The transverse-field Ising model on an 8-site fragment of the triangular lattice, at Γ = 3

With Pauli matrices on 8 sites, H = C − Γ Σ Xᵢ and C = Σ J ZᵢZⱼ over 12 bonds:
J = 2 on 1–3, 2–3
J = 1 on 1–2, 4–6, 4–7, 5–7, 5–8
J = −1 on 3–4, 3–5, 4–5, 6–7, 7–8
Bound the lowest energy E₀.

Bounds are rounded outwards (lower ones down, upper ones up), and the values g(b) are rounded down before they are summed. Errors come from the printed bounds.

C is least, −12, in 2 configurations, such as {3,4,5} down, which frustrates 1–2. So −12 − 8×3 = −36 ≤ E₀ ≤ −24, the energy with every X = 1. Give each site half of its bonds' energy, of size at most ½Σ|J|. Xᵢ anticommutes with that, so E₀ ≥ −2×√(3² + 1²) − 2×√(3² + 1.5²) − 3×√(3² + 2²) − √(3² + 3²) ≥ −28.093.

No off-diagonal element is positive, so E₀ ≥ min Hψ/ψ over configurations, for any ψ > 0 (Barta). Take ψ = r^(C/2) with r = 0.857. If flipping site i raises C by 2bᵢ, then Hψ/ψ = Σ g(bᵢ) with g(b) = −b/2 − 3×0.857ᵇ, which is at least −4.189 at b = 6, −3.619 at 4, −3.389 at 3, −3.204 at 2, −3.071 at 1, −3 at 0, −3.001 at −1, −3.085 at −2, −3.267 at −3, −3.562 at −4, −4.573 at −6. The worst configuration at each value of C:
C | configurations | down spins of the worst | Hψ/ψ
−12 | 2 | {3,4,5} | g(6) + 3g(4) + 2g(2) + 2g(1) ≥ −27.596
−10 | 4 | {1,3,4,5} | 3g(4) + g(3) + 3g(2) + g(−1) ≥ −26.859
−8 | 6 | {3,4,5,6} | g(6) + g(4) + 3g(2) + 2g(1) + g(−2) ≥ −26.647
−6 | 12 | {1,4,5} | g(4) + g(3) + 4g(2) + g(−1) + g(−2) ≥ −25.91
−4 | 32 | {1…5} | 3g(4) + 2g(2) + g(−2) + 2g(−3) ≥ −26.884
−2 | 60 | {1,3,4} | g(3) + 3g(2) + 2g(0) + g(−1) + g(−4) ≥ −25.564
0 | 32 | {4,5} | g(4) + 4g(2) + 2g(−3) + g(−6) ≥ −27.542
2 | 52 | {1,3,4,6} | g(3) + 4g(0) + g(−1) + g(−2) + g(−4) ≥ −25.037
4 | 30 | {4,5,6} | 3g(2) + g(0) + g(−2) + 2g(−3) + g(−6) ≥ −26.804
8 | 26 | {4,5,7} | 4g(0) + 2g(−3) + g(−4) + g(−6) ≥ −26.669
So Barta's bound is E₀ ≥ −27.596.

The eigenvector certifies −25.61757 ≤ E₀ ≤ −25.61756. It has mean X ≈ 0.92, and weight ≈ 0.069 on the 2 minima of C. Optimized Barta and Rayleigh bounds, with sizes counted after symmetry, and errors from that upper end relative to the 1.61756 that it gains below −24:
  log ψ ∝ C (1 parameter): −27.568 (121%) and −25.559 (3.6%)
  a weight per bond (7 parameters): −26.413 (49%) and −25.586 (2.0%)
  + ZᵢZⱼ at distance 2 (12 parameters): −25.950 (21%) and −25.6152 (0.15%)
  + all ZᵢZⱼ (14 parameters): −25.828 (13%) and −25.6163 (0.078%)
  + any function of each bᵢ (21 parameters): −25.659 (2.6%) and −25.61746 (<0.01%)
Minimizing ⟨H⟩ subject only to ⟨O†O⟩ ≥ 0 needs no enumeration. It gives −25.725 (6.6%; 47 moments) with O spanned by 1 and single Paulis, −25.725 (6.6%; 95 moments) with bond ZZ too and −25.61819 (0.039%; 470 moments, 0.2 s) with all bond strings.

The two simple lower bounds at other fields, each retuned, with wC shared out among the sites and the rest bounded by C's minimum:
Γ | w | anticommutation ≥ | r | Barta ≥ | E₀ ≤
0.25 | 0.25 | −13.08 | 0.55 | −12.51 | −12.12
1 | 0.95 | −16.31 | 0.714 | −15.36 | −13.77
10 | 1 | −81.36 | 0.9513 | −81.12 | −80.45